Sharing out the kinetic energy in H₆⁵⁺ as a piece of the triangular lattice

Nuclei 1–6, each of charge 1, are fixed in the xy plane at (0,1), (1,0), (1,2), (2,3), (3,2) and (5,2), with x in units of 0.75 and y in units of 0.75√3. An electron in ℝ³, at distances r₁, …, r₆ from them, has H = −½Δ − 1/r₁ − … − 1/r₆ in atomic units. How well do fragments of fewer than 6 nuclei bound its ground energy E from below?

Bounds are rounded outwards (lower ones down, upper ones up). Gaps, and the percentages of them closed, come from the printed bounds.

The point group is Cs, and no two sites are equivalent. The distances are
site | to 1 | to 2 | to 3 | to 4 | to 5 | to 6
1 | 0 | 1.5 | 1.5 | 3 | 2.60 | 3.97
2 | 1.5 | 0 | 2.60 | 3.97 | 3 | 3.97
3 | 1.5 | 2.60 | 0 | 1.5 | 1.5 | 3
4 | 3 | 3.97 | 1.5 | 0 | 1.5 | 2.60
5 | 2.60 | 3 | 1.5 | 1.5 | 0 | 1.5
6 | 3.97 | 3.97 | 3 | 2.60 | 1.5 | 0

If H is an average of Hamiltonians with charges on fewer sites, E is at least the average of their ground energies, since H's ground state is a trial state for each of these fragments. Single atoms do best with charge 6 each and the weights 1/6, 1/6, 1/6, 1/6, 1/6 and 1/6, which gives E ≥ −18. For more sites, a search with linear programs picks weights, and charges in steps of 0.5. Beyond pairs it skips some sets of sites, favouring the most spread out. Pairs are certified in spheroidal coordinates, larger fragments by Birman–Schwinger.

With nearest-neighbour pairs:
−½Δ − 3/r₁ − 3/r₂ (sites 1.5 apart) ≥ −6.806, weight 1/3
−½Δ − 3/r₃ − 3/r₄ (sites 1.5 apart) ≥ −6.806, weight 1/3
−½Δ − 3/r₅ − 3/r₆ (sites 1.5 apart) ≥ −6.806, weight 1/3
The charges add up: (1/3)(3) = 1 on {1}; (1/3)(3) = 1 on {2}; (1/3)(3) = 1 on {3}; (1/3)(3) = 1 on {4}; (1/3)(3) = 1 on {5}; (1/3)(3) = 1 on {6}. So E ≥ −(1/3)(6.806) − (1/3)(6.806) − (1/3)(6.806) ≥ −6.806.

With all pairs:
−½Δ − 3/r₁ − 3/r₅ (sites 2.60 apart) ≥ −5.682, weight 1/3
−½Δ − 3/r₂ − 3/r₄ (sites 3.97 apart) ≥ −5.258, weight 1/3
−½Δ − 3/r₃ − 3/r₆ (sites 3 apart) ≥ −5.511, weight 1/3
The charges add up: (1/3)(3) = 1 on {1}; (1/3)(3) = 1 on {2}; (1/3)(3) = 1 on {3}; (1/3)(3) = 1 on {4}; (1/3)(3) = 1 on {5}; (1/3)(3) = 1 on {6}. So E ≥ −(1/3)(5.682) − (1/3)(5.258) − (1/3)(5.511) ≥ −5.484.

With triples:
−½Δ − 2/r₁ − 2/r₃ − 2/r₆ (sites 1.5, 3.97, 3 apart) ≥ −4.253, weight 1/2
−½Δ − 2/r₂ − 2/r₄ − 2/r₅ (sites 3.97, 3, 1.5 apart) ≥ −4.253, weight 1/2
The charges add up: (1/2)(2) = 1 on {1}; (1/2)(2) = 1 on {2}; (1/2)(2) = 1 on {3}; (1/2)(2) = 1 on {4}; (1/2)(2) = 1 on {5}; (1/2)(2) = 1 on {6}. So E ≥ −(1/2)(4.253) − (1/2)(4.253) ≥ −4.253.

With quadruples:
−½Δ − 2/r₁ − 0.5/r₂ − 1/r₄ − 2/r₅ (sites 1.5, 3, 2.60, 3.97, 3, 1.5 apart) ≥ −3.679, weight 1/2
−½Δ − 1.5/r₂ − 2/r₃ − 1/r₄ − 2/r₆ (sites 2.60, 3.97, 3.97, 1.5, 3, 2.60 apart) ≥ −3.970, weight 1/2
The charges add up: (1/2)(2) = 1 on {1}; (1/2)(0.5) + (1/2)(1.5) = 1 on {2}; (1/2)(2) = 1 on {3}; (1/2)(1) + (1/2)(1) = 1 on {4}; (1/2)(2) = 1 on {5}; (1/2)(2) = 1 on {6}. So E ≥ −(1/2)(3.679) − (1/2)(3.970) ≥ −3.825.

All 6 nuclei together, with 9 Sturmian shells each, give −3.329 ≤ E ≤ −3.314 in 1.1 s. Gaps are measured from −3.314.
fragments | site sets tried | lower | gap/(−E) | previous gap closed | added time
atoms | 6 | −18 | 443% | – | –
nearest-neighbour pairs | 6 | −6.806 | 105% | 76% | 70 ms
all pairs | 15 | −5.484 | 65% | 38% | 0.2 s
triples | 10 | −4.253 | 28% | 57% | 6.5 s
quadruples | 7 | −3.825 | 15% | 46% | 20 s

By weight, the chosen pairs are 3.19 apart, against 2.51 over all 15 pairs. Searching again without one pair takes −5.484 to −5.682 for {3,6}, −5.511 for {1,5} and −5.511 for {2,4}. The pair bound lets each fragment choose its own state, with these uncertified moments:
state | ⟨−½Δ⟩ | ⟨1/r⟩ at 1 | ⟨1/r⟩ at 2 | ⟨1/r⟩ at 3 | ⟨1/r⟩ at 4 | ⟨1/r⟩ at 5 | ⟨1/r⟩ at 6
{1,5}, charges 3, 3 | 4.36 | 1.67 | – | – | – | 1.67 | –
{2,4}, charges 3, 3 | 4.49 | – | 1.62 | – | 1.62 | – | –
{3,6}, charges 3, 3 | 4.44 | – | – | 1.66 | – | – | 1.66
all 6 | 0.86 | 0.561 | 0.383 | 1.03 | 0.763 | 0.987 | 0.458
On average they pay 4.43 of kinetic energy for 9.91 of attraction, where the real state pays 0.86 for 4.2.

The nuclei repel by at least 6.910, so the −6.806 from nearest-neighbour pairs, unlike the atoms' bound, puts this geometry above −0.5, the energy of hydrogen and 5 distant bare nuclei.